LiHe⁴⁺ at a bond length of 1, lowest π state: a lower bound from the local energy of a combination of Slater functions

An electron moves around these fixed nuclei, with positions (x, y, z) in bohr:
  1: charge 3 at (0, 0, −0.23)
  2: charge 2 at (0, 0, 0.77)
E is the lowest level that is odd in x. In atomic units, without the constant repulsion between the nuclei, H = −∇²/2 + V, where V is the sum over the nuclei of −(charge)/(distance from the nucleus). The lowest such state is χ = x times a positive function, as it has no nodes beyond those that its symmetry forces. Since ∇²χ = 0, ∇²(χf) = χΔf, where Δf = ∇²f + 2∇χ·∇f/χ.
A variational calculation with many Gaussians gives E ≈ −2.5666 (computed). The task is to prove a lower bound without a basis set.

Terms that are alike share a coefficient, and are written as sums:
  Σ is over all the nuclei
  Σ_A is over nucleus 1
  Σ_B is over nucleus 2
  Σ_K is over the pair (1, 2), 1.0 apart
Inside a sum, a is the electron's distance from the first nucleus and b from the second. So |∇a| = 1 and Δa = 4/a, and c = ∇a·∇b is the cosine of the angle between the directions to the two nuclei. Also r² = x² + y² + z².

For a positive function P, which may have cusps but no kink across a surface, the local energy of φ = χP is
  W = Hφ/φ = V − ΔP/(2P).
For any state ψ of this symmetry, integration by parts gives ⟨ψ|H − W|ψ⟩ = ∫|∇ψ − ψ∇φ/φ|²/2 ≥ 0, so E ≥ inf W (Barta's inequality). If P is a linear combination of fixed functions, W ≥ a given bound is one linear constraint on the coefficients for each point, so the best bound comes from linear programs, and needs no integrals. Only a few constraints are active. Adding a multiple of f to P changes W at the rate ((V − W)f − Δf/2)/P. The sum of these rates, weighted by the active constraints' Lagrange multipliers, is the rate at which the best bound starts to change, so it gives the coefficient's sign. The exception is an f that outgrows P far away, as a negative coefficient would then make P negative. Limits are for ε → 0⁺. Where W diverges, the constraint is that its leading coefficient is not negative, and the rates are those of that coefficient. The rates use the printed coefficients. Multipliers and optimized values are only computed. The multipliers add up to 1, apart from those where W diverges, and negligible ones are left out. “Proved” means that P > 0 and W ≥ the bound were verified for all configurations by interval arithmetic on boxes, with 1/r as a coordinate far away, and with each pole bounded through its coefficient. Proved bounds are rounded down, and the gaps and their percentages come from the bounds and E as printed.

Far away, W tends to −k²/2 if P falls off as exp(−kr), so the bound can only approach E if k ≤ √(−2E) ≈ 2.27. Start with equal orbitals on all the nuclei, P = Σ(exp(−2a)). At a nucleus, W has a pole with coefficient 4/P minus the charge. For one nucleus of each kind:
  nucleus 1: P ≈ 1.135, coefficient 0.524
  nucleus 2: P ≈ 1.135, coefficient 1.524
No pole is negative, and E ≥ −4.18 is proved, which leaves a gap of 1.6 to the computed E. W is lowest at (0, 0, 0.2), 0.43 from nucleus 1, which is constraint (1).

Each new term comes from a scan of simple ones, with exponents and constants sized from the variational calculation. Every candidate in turn is added, with all the coefficients roughly optimized, and is set aside if that fails or makes them very large. One of the rest is picked by how close its bound comes to the computed E, with a penalty for a long formula. The other candidates shown are sampled afterwards, favouring those that gain, but leaving out any that beat it or nearly tie. Pairs of the candidates shown are tried too, though some may be skipped. A pair is kept only if it looks clearly better than those tried that include the term picked and have no tiny coefficient. The search also tries dropping a term that it added earlier. These tries are reported only when they are adopted.

Round 1. About 55 candidates are tried for a term βf, including these:
  f = Σ_K(exp(−2a − b)), Δf = Σ_K((−8/a − 4/b + 5 + 4c) exp(−2a − b)).
  f = Σ_B(exp(−6a)), Δf = Σ_B((36 − 24/a) exp(−6a)).
  f = Σ_K((b − a) exp(−2b)), Δf = Σ_K((−4/a + 4/b − 12 + 8a/b − 4a + 4b + 4c) exp(−2b)).
One more from the sample is left out, because its weighted sum of rates is unreliable.
With all the coefficients optimized again:
  f | rate at (1) | best β | bound
  Σ_K(exp(−2a − b)) | 1.9 | 2.4 | −2.88
  Σ_B(exp(−6a)) | −0.14 | −0.17 | −4.15
  Σ_K((b − a) exp(−2b)) | 2.1 | 0.43 | −3.29
Keep Σ_K(exp(−2a − b)), so that P = Σ(exp(−2a)) + β Σ_K(exp(−2a − b)).
With β = 2, E ≥ −2.89 is proved, which leaves a gap of 0.32.
At the optimum, the active constraint is:
  (1) (1, 0, 0.2), 1.1 from nucleus 1: multiplier 1

Round 2. About 55 candidates are tried for a term γf, including these:
  f = exp(−3√(3 + r²)), Δf = (9r²/(3 + r²) + 3r²/((3 + r²)√(3 + r²)) − 15/√(3 + r²)) exp(−3√(3 + r²)).
  f = exp(−2√(1 + r²)), Δf = (4r²/(1 + r²) + 2r²/((1 + r²)√(1 + r²)) − 10/√(1 + r²)) exp(−2√(1 + r²)).
  f = z exp(−2√(1 + r²))/(1 + r²), Δf = (−14z/((1 + r²)√(1 + r²)) − 14z/(1 + r²)² + 4r²z/(1 + r²)² + 10r²z/((1 + r²)²√(1 + r²)) + 8r²z/(1 + r²)³) exp(−2√(1 + r²)).
  f = Σ_K((b² − a²) exp(−3b)), Δf = Σ_K((12a²/b − 24b − 9a² + 12ac + 9b²) exp(−3b)).
  f = Σ_A(a³ exp(−2a)), Δf = Σ_A((18a − 20a² + 4a³) exp(−2a)). It outgrows P far away, so γ ≥ 0.
With all the coefficients optimized again:
  f | rate at (1) | best γ | bound
  exp(−3√(3 + r²)) | 0.0065 | 57 | −2.68
  exp(−2√(1 + r²)) | 0.10 | 3.1 | −2.73
  z exp(−2√(1 + r²))/(1 + r²) | 0.058 | 0.56 | −2.87
  Σ_K((b² − a²) exp(−3b)) | 0.32 | 0.26 | −2.81
  Σ_A(a³ exp(−2a)) | −1.0 | no gain (meaning under about 1% of what is left to gain)
Keep exp(−3√(3 + r²)), so that P = Σ(exp(−2a)) + β Σ_K(exp(−2a − b)) + γ exp(−3√(3 + r²)).
With γ = 60 and β = 3.4, E ≥ −2.677 is proved, which leaves a gap of 0.11.
At the optimum, the active constraints are:
  (1) (0.8, 0, 0.4), 0.88 from nucleus 2: multiplier 0.56
  (2) (2.6, 0, 0), 2.6 from nucleus 1: multiplier 0.44

Round 3. About 55 candidates are tried for a term δf, including these:
  f = z exp(−3√(1 + r²)), Δf = (9r²z/(1 + r²) + 3r²z/((1 + r²)√(1 + r²)) − 21z/√(1 + r²)) exp(−3√(1 + r²)).
  f = Σ_K(exp(−2b)/(1 + a)), Δf = Σ_K((−8/(b(1 + a)) + 4/(1 + a) − 4/(a(1 + a)²) + 4c/(1 + a)² + 2/(1 + a)³) exp(−2b)).
  f = Σ_K((b − a) exp(−2b)).
  f = Σ_B(exp(−2a)), Δf = Σ_B((4 − 8/a) exp(−2a)).
With all the coefficients optimized again:
  f | rates at (1), (2) | weighted sum | best δ | bound
  z exp(−3√(1 + r²)) | 0.030, 0 | 0.017 | 1.3 | −2.659
  Σ_K(exp(−2b)/(1 + a)) | 0.036, −0.0087 | 0.016 | no gain
  Σ_K((b − a) exp(−2b)) | 0.21, 0.053 | 0.14 | 0.32 | −2.635
  Σ_B(exp(−2a)) | −0.00056, 0.072 | 0.031 | no gain
Keep Σ_K((b − a) exp(−2b)), so that P = Σ(exp(−2a)) + β Σ_K(exp(−2a − b)) + γ exp(−3√(3 + r²)) + δ Σ_K((b − a) exp(−2b)).
With δ = 0.3, γ = 50 and β = 2.7, E ≥ −2.637 is proved, which leaves a gap of 0.070.

Round 4. So far k = 2. Try other values in P = Σ(exp(−ka)) + β Σ_K(exp(−ka − 0.5kb)) + γ exp(−3√(3 + r²)) + δ Σ_K((b − a) exp(−kb)), optimizing the coefficients for each:
  k = 1.6: set aside (meaning that the optimization failed, or made a coefficient far larger)
  k = 1.8: −2.667
  k = 1.9: −2.650
  k = 2: −2.635
  k = 2.1: set aside
  k = 2.2: −2.705
So k stays at 2.

Round 5. About 50 candidates are tried for a term ηf, including these:
  f = Σ_A(a exp(−2a)), Δf = Σ_A((4/a − 12 + 4a) exp(−2a)). It outgrows P far away, so η ≥ 0.
  f = z exp(−2√(1 + r²))/(1 + r²).
  f = Σ_B(a exp(−2a)), Δf = Σ_B((4/a − 12 + 4a) exp(−2a)). It outgrows P far away, so η ≥ 0.
  f = Σ_K((a − b) exp(−2a)), Δf = Σ_K((4/a − 4/b − 12 + 8b/a + 4a − 4b + 4c) exp(−2a)).
  f = Σ_K(b² exp(−2a)), Δf = Σ_K((10 − 8b²/a + 4b² − 8bc) exp(−2a)). It outgrows P far away, so η ≥ 0.
  f = Σ_A(exp(−2a)), Δf = Σ_A((4 − 8/a) exp(−2a)).
  f = Σ_K((a² − b²) exp(−3a)), Δf = Σ_K((−24a + 12b²/a + 9a² − 9b² + 12bc) exp(−3a)).
With all the coefficients optimized again:
  f | best η | bound
  Σ_A(a exp(−2a)) | no gain
  z exp(−2√(1 + r²))/(1 + r²) | 0.25 | −2.620
  Σ_B(a exp(−2a)) | no gain
  Σ_K((a − b) exp(−2a)) | 0.048 | −2.626
  Σ_K(b² exp(−2a)) | no gain
  Σ_A(exp(−2a)) | −0.11 | −2.621
  Σ_K((a² − b²) exp(−3a)) | 0.022 | −2.632
Keep z exp(−2√(1 + r²))/(1 + r²), so that P = Σ(exp(−2a)) + β Σ_K(exp(−2a − b)) + γ exp(−3√(3 + r²)) + δ Σ_K((b − a) exp(−2b)) + ηz exp(−2√(1 + r²))/(1 + r²).
With η = 0.25, δ = 0.31, γ = 43 and β = 2.8, E ≥ −2.621 is proved, which leaves a gap of 0.054.
At the optimum, the active constraints are:
  (1) (0.9, 0, 0.6), 0.92 from nucleus 2: multiplier 0.57
  (2) (0.66, 0, −0.34), 0.67 from nucleus 1: multiplier 0.41
  (3) (0, 0, 1.2), 0.43 from nucleus 2: multiplier 0.02

Round 6. About 50 candidates are tried for a term ζf, including these:
  f = Σ_B(exp(−2a)).
  f = exp(−3√(1 + r²)), Δf = (9r²/(1 + r²) + 3r²/((1 + r²)√(1 + r²)) − 15/√(1 + r²)) exp(−3√(1 + r²)).
  f = Σ_A(a² exp(−2a)), Δf = Σ_A((10 − 16a + 4a²) exp(−2a)). It outgrows P far away, so ζ ≥ 0.
  f = Σ_A(exp(−6a)), Δf = Σ_A((36 − 24/a) exp(−6a)).
  f = Σ_A(a² exp(−6a)), Δf = Σ_A((10 − 48a + 36a²) exp(−6a)).
  f = Σ_A(a³ exp(−2a)). It outgrows P far away, so ζ ≥ 0.
With all the coefficients optimized again:
  f | rates at (1), (2), (3) | weighted sum | best ζ | bound
  Σ_B(exp(−2a)) | 0.13, −0.25, 2.5 | 0.022 | no gain
  exp(−3√(1 + r²)) | 0.0029, 0.020, −0.044 | 0.0090 | 2.5 | −2.600
  Σ_A(a² exp(−2a)) | −0.25, −0.78, −0.65 | −0.48 | no gain
  Σ_A(exp(−6a)) | −0.015, −0.090, −0.0048 | −0.046 | −0.10 | −2.615
  Σ_A(a² exp(−6a)) | −0.0085, 0.038, −0.0056 | 0.011 | 1.7 | −2.611
  Σ_A(a³ exp(−2a)) | −0.69, −1.2, −1.1 | −0.91 | no gain
Keep exp(−3√(1 + r²)), so that P = Σ(exp(−2a)) + β Σ_K(exp(−2a − b)) + γ exp(−3√(3 + r²)) + δ Σ_K((b − a) exp(−2b)) + ηz exp(−2√(1 + r²))/(1 + r²) + ζ exp(−3√(1 + r²)).
With ζ = 2.5, η = 0.3, δ = 0.335, γ = 24 and β = 1.58, E ≥ −2.601 is proved, which leaves a gap of 0.034.

In all, P = Σ(exp(−2a)) + 1.58 Σ_K(exp(−2a − b)) + 24 exp(−3√(3 + r²)) + 0.335 Σ_K((b − a) exp(−2b)) + 0.3z exp(−2√(1 + r²))/(1 + r²) + 2.5 exp(−3√(1 + r²))
gives E ≥ −2.601. The gap is 1.3% of the binding energy, −E.